The low levels of He₈H¹⁶⁺ as an octagonal pyramid

Nuclei 1–8 (charge 2) are at height z = 0, 1.04 from the z axis, at azimuths 0°, 45°, …, 315°; nucleus 9 (charge 1) is at (0,0,0.96). They are held fixed. An electron in ℝ³, at distances r₁, …, r₉ from them, has H = −½Δ − 2/r₁ − … − 2/r₈ − 1/r₉ in atomic units. Which levels lie below −10.125, and in what order?

Bounds are rounded outwards (lower ones down, upper ones up). Gaps come from the printed bounds.

The point group C₈v makes the sites within {1–8} equivalent. Its 7 symmetry sectors are named here by a function that belongs to each, about the centroid, (s) being the invariant one and φ the azimuth; (x,y), (xy) and (cos 3φ) are 2-fold. The second level of (s) is called 2(s). One s orbital on each of the 9 sites spans 2×(s), (x,y), (xy), (cos 3φ) and (cos 4φ), and the 27 p orbitals span 3×(s), 4×(x,y), 3×(xy), 3×(cos 3φ), 2×(cos 4φ), (sin 4φ) and (sin 8φ).

The table gives the distances Rᵢⱼ and, from their unrounded values, the potential of the other charges Zⱼ and ⟨H⟩ (rounded up) in each nucleus's own 1s orbital.
site | to 1–8 | to 9 | Σ Zⱼ/Rᵢⱼ | 1s energy
1 | 0.796 (×2), 1.47 (×2), 1.92 (×2), 2.08 | 1.42 | 11.5 | −12.9
9 | 1.42 (×8) | – | 11.3 | −10.1

By Birman–Schwinger, the levels below −(4.5)²/2 are as many as the eigenvalues above 4.5 of Σ ZᵢPᵢₙ/n, where Zᵢ is site i's charge and Pᵢₙ projects on its shell n of Sturmians (hydrogen orbitals with exponent 4.5) in the inner product of −½Δ + 10.125. Past shell N, replacing 1/n by 0 can only lower that count, and by 1/(N+1) only raise it. The larger count is finite once 17/(N+1) < 4.5, from N = 3 on. Interval arithmetic gives these numbers of levels in each sector, and of states in all:
N | (s) | (x,y) | (xy) | others | states | time
2 | ≥0 | ≥0 | ≥0 | ≥0 | ≥0 | 9 ms
3 | 1–9 | 0–6 | 0–5 | 0–9 | 1–45 | 40 ms
4 | 1–3 | 1–2 | 0–1 | 0–2 | 3–12 | 60 ms
6 | 2–3 | 1 | 1 | 0–1 | 6–9 | 0.1 s
8 | 3 | 1 | 1 | 0 | 7 | 0.3 s
So exactly 7 states, not counting spin, lie below −10.125.

Moving the exponent from 4.5 until a count changes encloses each level E.
level | N=4 (0.2 s) | N=8 (0.6 s) | N=13 (5.9 s) | functions | last gap/(−E)
1(s) | [−16.2, −12.8] | [−15.18, −15.02] | [−15.139, −15.109] | 561 | 0.2%
2(s) | [−12.2, −8.7] | [−11.172, −11.082] | [−11.148, −11.132] | 561 | 0.1%
3(s) | [−11.4, −7.0] | [−10.57, −10.41] | [−10.535, −10.512] | 561 | 0.2%
1(x,y) | [−15.5, −10.2] | [−13.99, −13.73] | [−13.923, −13.875] | 928 | 0.3%
1(xy) | [−14.3, −7.1] | [−12.12, −11.72] | [−12.019, −11.953] | 919 | 0.6%
Of 7 pairs of levels in different sectors, these columns order 0, 7 and 7. N = 13 proves 1(s) < 1(x,y) < 1(xy) < 2(s) < 3(s).

The first excitation, to 1(x,y), costs between 1.18 and 1.27.

With all lengths times 0.5, N = 13 gives 1(s) in [−26.898, −26.883], 1(x,y) in [−22.114, −22.088], 1(xy) in [−16.073, −16.038], 2(s) in [−17.4089, −17.4050] and 3(s) in [−14.5717, −14.5645]. So on the way 1(xy) crosses 2(s).